Quantum Max Cut on a graph with 9 vertices and 12 edges

On 9 qubits, hᵢⱼ = (1 − SWAPᵢⱼ)/2 projects on a singlet. Bound the top eigenvalue λ of Σ hᵢⱼ over the 12 edges 1–2, 1–9, 2–3, 3–4, 3–8, 4–5, 4–7, 4–8, 5–6, 6–7, 7–8, 8–9.

Bounds are rounded outwards (lower ones down, upper ones up). Percentages come from the printed bounds, and the share of λ that the matching achieves is rounded down.

Any state's score bounds λ from below. A maximum cut, {1,3,5,7,9} | {2,4,6,8}, misses 1–9, 4–8, and scores 10/2 as a product state. Singlets on the matching 1–9, 3–8, 4–7, 5–6 leave 1/4 on the other edges, and score 4 + 8/4 = 6.

From above, a star of d edges has Σh ≤ (d+1)/2, so the positive parts of 2⟨h⟩ − 1 form a fractional matching. Its dual, yᵢ + yⱼ ≥ 1 with y = 1/2 on every vertex, gives λ ≤ (12 + 4.5)/2 = 8.25.

Squares of Hermitian operators are nonnegative, and expand by h² = h and {hᵢⱼ, hᵢₖ} = (hᵢⱼ + hᵢₖ − hⱼₖ)/2.
  (7 − 5h₁₂ − 4h₂₃)² = 49 − 35h₁₂ − 30h₂₃ − 10h₁₃, weight 6
  (2 − (h₂₃ + h₃₄ + h₃₈))² = 4 − 2(h₂₃ + h₃₄ + h₃₈) − 0.5(h₂₄ + h₂₈ + h₄₈), weight 15
  (3 − 2(h₄₅ + h₅₆))² = 9 − 6(h₄₅ + h₅₆) − 2h₄₆, weight 35
  (2 − (h₄₇ + h₆₇ + h₇₈))² = 4 − 2(h₄₇ + h₆₇ + h₇₈) − 0.5(h₄₆ + h₄₈ + h₆₈), weight 105
  (3 − 2(h₁₉ + h₈₉))² = 9 − 6(h₁₉ + h₈₉) − 2h₁₈, weight 35
  (3 − 2(h₃₄ + h₃₈ + h₄₈))² = 9 − 6(h₃₄ + h₃₈ + h₄₈), weight 30
The weighted sum is ≥ 0, with constant 6×49 + 15×4 + 35×9 + 105×4 + 35×9 + 30×9 = 1674. Dropping non-edges, each coefficient of −h should reach 210:
  1–2: 6×35 = 210
  1–9: 35×6 = 210
  2–3: 6×30 + 15×2 = 210
  3–4: 15×2 + 30×6 = 210
  3–8: 15×2 + 30×6 = 210
  4–5: 35×6 = 210
  4–7: 105×2 = 210
  4–8: 15×0.5 + 105×0.5 + 30×6 = 240
  5–6: 35×6 = 210
  6–7: 105×2 = 210
  7–8: 105×2 = 210
  8–9: 35×6 = 210
So λ ≤ 1674/210 < 7.9715.

Diagonalization certifies 7.08099 ≤ λ ≤ 7.08100. Measured from the lower end, the stars are 17% off and these squares 13%. At level k of a hierarchy, a semidefinite program finds the best sum of squares of degree-k polynomials in Paulis or swaps:
  Pauli level 1 (36 moments): λ ≤ 9.9033, 40% off
  swap level 1 (414 moments): λ ≤ 7.3418, 3.7% off
  Pauli level 2 (414 moments, 0.1 s): λ ≤ 7.2158, 1.9% off
  swap level 1 plus products of two edges (1037 moments, 0.8 s): λ ≤ 7.08100, <0.001% off

Uncertified ⟨h⟩ at swap level 1 (in brackets, the top eigenstate): 0.69 (0.92) on 1–2, 0.66 (0.43) on 1–9, 0.66 (0.39) on 2–3, 0.62 (0.63) on 3–4, 0.51 (0.55) on 3–8, 0.71 (0.66) on 4–5, 0.57 (0.62) on 4–7, 0.21 (0.18) on 4–8, 0.75 (0.77) on 5–6, 0.69 (0.69) on 6–7, 0.60 (0.50) on 7–8, 0.69 (0.75) on 8–9. The relaxation puts 12.207 on the 36 pairs within {1…9}, where a total spin ≥ 1/2 allows (9 − 1)(9 + 3)/8 = 12. That constraint alone gives 7.2906, closing 20% of the gap. Summed before rounding, the relaxation puts 3.205 on 1–2, 1–9, 2–3, 3–8, 8–9, whose top eigenvalue is ≈ 3.118. That constraint alone gives 7.3103, closing 12% of the gap.

Total spin 9/2 scores 0. For each lower total spin S, the top eigenvalue, and its bound from swap level 1 with ⟨hS²⟩ = S(S+1)⟨h⟩ imposed:
  S = 7/2, irrep [8,1], dimension 9 − 1 = 8: 2.694; bound 2.722
  S = 5/2, irrep [7,2], dimension 36 − 9 = 27: 4.674; bound 4.864
  S = 3/2, irrep [6,3], dimension 84 − 36 = 48: 6.099; bound 6.413
  S = 1/2, irrep [5,4], dimension 126 − 84 = 42: 7.081; bound 7.271
Only S = 1/2 has a bound reaching λ.

By the printed squares alone, the matching achieves 6/7.9715 ≥ 75.2% of λ. With an integral matching the star formula would read (12 + 4)/2 = 8, and the squares prove that too.